Free energy of the three-species Widom–Rowlinson gas on the Shastry–Sutherland lattice

The infinite Shastry–Sutherland lattice has sites A, B, C and D in each cell (x,y). The bonds are A–B, A–B(−1,0), A–C, A–C(0,−1), A–D(−1,−1), B–C, B–D, B–D(0,−1), C–D, C–D(−1,0) and their translates, where a bare letter means cell 0. Each site is empty (0, with n = 0) or holds a particle a, b or c (n = 1). cᵢⱼ is 1 for two particles of different species and otherwise 0. The Boltzmann weight has a factor (1 − cᵢⱼ) for each bond and 4^nᵢ for each site. Z sums these weights on a box of N sites with free boundaries. Bound p = lim (ln Z)/N, which is −βf per site.

Bounds are rounded outwards (lower ones down, upper ones up), and the gaps between them come from the printed numbers.

Give the states 0, a, b, c independent probabilities (1/5, 0, 4/5, 0) on every site, which breaks no exclusion. By Gibbs–Bogoliubov, p is at least any state's entropy plus its mean log weight, here 0.5004 + (4/5) ln 4, so p ≥ 1.6094.

Order the sites by y, then x, then letter, and write the weight as a product of one factor W per site, which depends on that site and on a few earlier ones, its shield. Summing over the last site turns its W into a number R(shield), and so on backwards, so each site multiplies Z by between min R and max R. Moving a positive factor from some sites in one W to their translates in another leaves p unchanged, and can make R more even. Each site is numbered 0, and its shield 1, 2, … is the first k of its list, but always includes those before the semicolon, with which it interacts.
A: B(−1,0), C(0,−1), D(−1,−1); D(−1,0), D(0,−1), C(1,−1), D(1,−1), C(2,−1)
B: A, D(0,−1); D(−1,0), C(1,−1), D(1,−1), C(2,−1), D(2,−1), D(−2,0)
C: B, A, D(−1,0); D(1,−1), D(−2,0), C(1,−1), D(0,−1), C(−1,0)
D: C, B; D(1,−1), D(−1,0), C(1,−1), D(0,−1), C(2,−1), D(2,−1)
Shield states are listed up to permuting the species. States that break an exclusion within the shield cannot occur, and are left out.

With nothing moved, only the sites that interact with site 0 matter.
A: With the exclusion already obeyed on 1–3 and 2–3, W = (1 − c₀₁)(1 − c₀₂)(1 − c₀₃) · 4^n₀, so R(000) = 1 + 3×4 = 13, R(ab0) = 1, and otherwise R = 5.
B: W = (1 − c₀₁)(1 − c₀₂) · 4^n₀, so R(00) = 1 + 3×4 = 13, R(0a) = R(a0) = R(aa) = 1 + 4 = 5, R(ab) = 1.
C: With the exclusion already obeyed on 1–2, W = (1 − c₀₁)(1 − c₀₂)(1 − c₀₃) · 4^n₀, so R(000) = 1 + 3×4 = 13, R(0ab) = R(a0b) = R(aab) = 1, and otherwise R = 5.
D: With the exclusion already obeyed on 1–2, W = (1 − c₀₁)(1 − c₀₂) · 4^n₀, so R(00) = 1 + 3×4 = 13, R(0a) = R(a0) = R(aa) = 1 + 4 = 5.
Hence 1 × 1 × 1 × 5 ≤ e^(4p) ≤ 13 × 13 × 13 × 13, and 0.402 ≤ p ≤ 2.565.

At k = 2, move factors from 2 of A to 0 of C; 1 of B to 0 of A; 2 of D to 0 of B; 1 of D to 0 of C and 1,2 of D to 0,1 of C.
A: With the exclusion already obeyed on 1–3 and 2–3, W = (1 − c₀₁)(1 − c₀₂)(1 − c₀₃) · 4^n₀ · 3^n₂ · (1/2)^n₀, so R(000) = 1 + 3×2 = 7, R(0a0) = R(0aa) = R(aa0) = R(aaa) = 3 + 6 = 9, and otherwise R = 3.
B: W = (1 − c₀₁)(1 − c₀₂) · 4^n₀ · 2^n₁ · (1/3)^n₀, so R(00) = 1 + 3×4/3 = 5, R(0a) = 1 + 4/3 = 7/3, R(a0) = R(aa) = 2 + 8/3 = 14/3, R(ab) = 2.
C: With the exclusion already obeyed on 1–2, W = (1 − c₀₁)(1 − c₀₂)(1 − c₀₃) · 4^n₀ · (1/3)^(2n₀ − n₀n₁), so R(00a) = R(0a0) = R(0aa) = 1 + 4/9 = 13/9, R(0ab) = R(a0b) = R(aab) = 1, and otherwise R = 7/3.
D: With the exclusion already obeyed on 1–2, W = (1 − c₀₁)(1 − c₀₂) · 4^n₀ · 3^(n₁ − n₁n₂ + n₂), so R(00) = 1 + 3×4 = 13, R(0a) = R(a0) = R(aa) = 3 + 12 = 15.
Hence 3 × 2 × 1 × 13 ≤ e^(4p) ≤ 9 × 5 × 7/3 × 15, and 1.089 ≤ p ≤ 1.841.

Next, arbitrary moved factors are optimized for each side separately, the lower one by a local search, which tries breaking the symmetry only up to k = 7. The upper bound is then the Markov entropy decomposition, which replaces the entropy per site by that of a site given its shield. Gaps are relative to Δ ≈ 1.61, the midpoint of the best bounds.
k | shield states | p ≥ | p ≤ | gap/Δ | time
2 | 29 | 1.609 | 1.704 | 5.9% | 0.3 s
3 | 46 | 1.609 | 1.668 | 3.7% | 0.3 s
4 | 118 | 1.609 | 1.645 | 2.2% | 0.5 s
5 | 328 | 1.609 | 1.623 | 0.87% | 0.9 s
6 | 788 | 1.6094 | 1.6172 | 0.48% | 3 s
7 | 1,884 | 1.6094 | 1.6134 | 0.25% | 24 s
8 | 5,116 | 1.6094 | 1.6122 | 0.17% | 17 s

No lower bound in the table beats the product state's, so the result is 1.6094 ≤ p ≤ 1.6122. The table's best lower bound uses factors that break the symmetry as the product state does. The symmetric ones found give only 1.436. The Bethe approximation, 1.6100, is not excluded by the bounds. At k = 5, the upper bound is 2.565 with nothing moved, 1.837 with one-site factors, 1.660 with pairs, 1.625 with triples and 1.623 with four-site factors, as with all factors.

The local distribution that attains the k = 8 upper bound has, uncertified, ⟨nᵢ⟩ = 0.790, against 0.800 in the product state. With the weight 4^(nᵢ) changed to w^(nᵢ), w = 10/3 gives p ≤ 1.4717 and w = 24/5 gives p ≤ 1.7592. As p is convex in ln w, with slope ⟨nᵢ⟩, chords to p ≥ 1.6094 prove 0.755 ≤ ⟨nᵢ⟩ ≤ 0.822, averaged over sites. For the entropy s = p − ⟨nᵢ⟩ ln(4) that means 0.469 ≤ s ≤ 0.566, out of ln 4 = 1.386.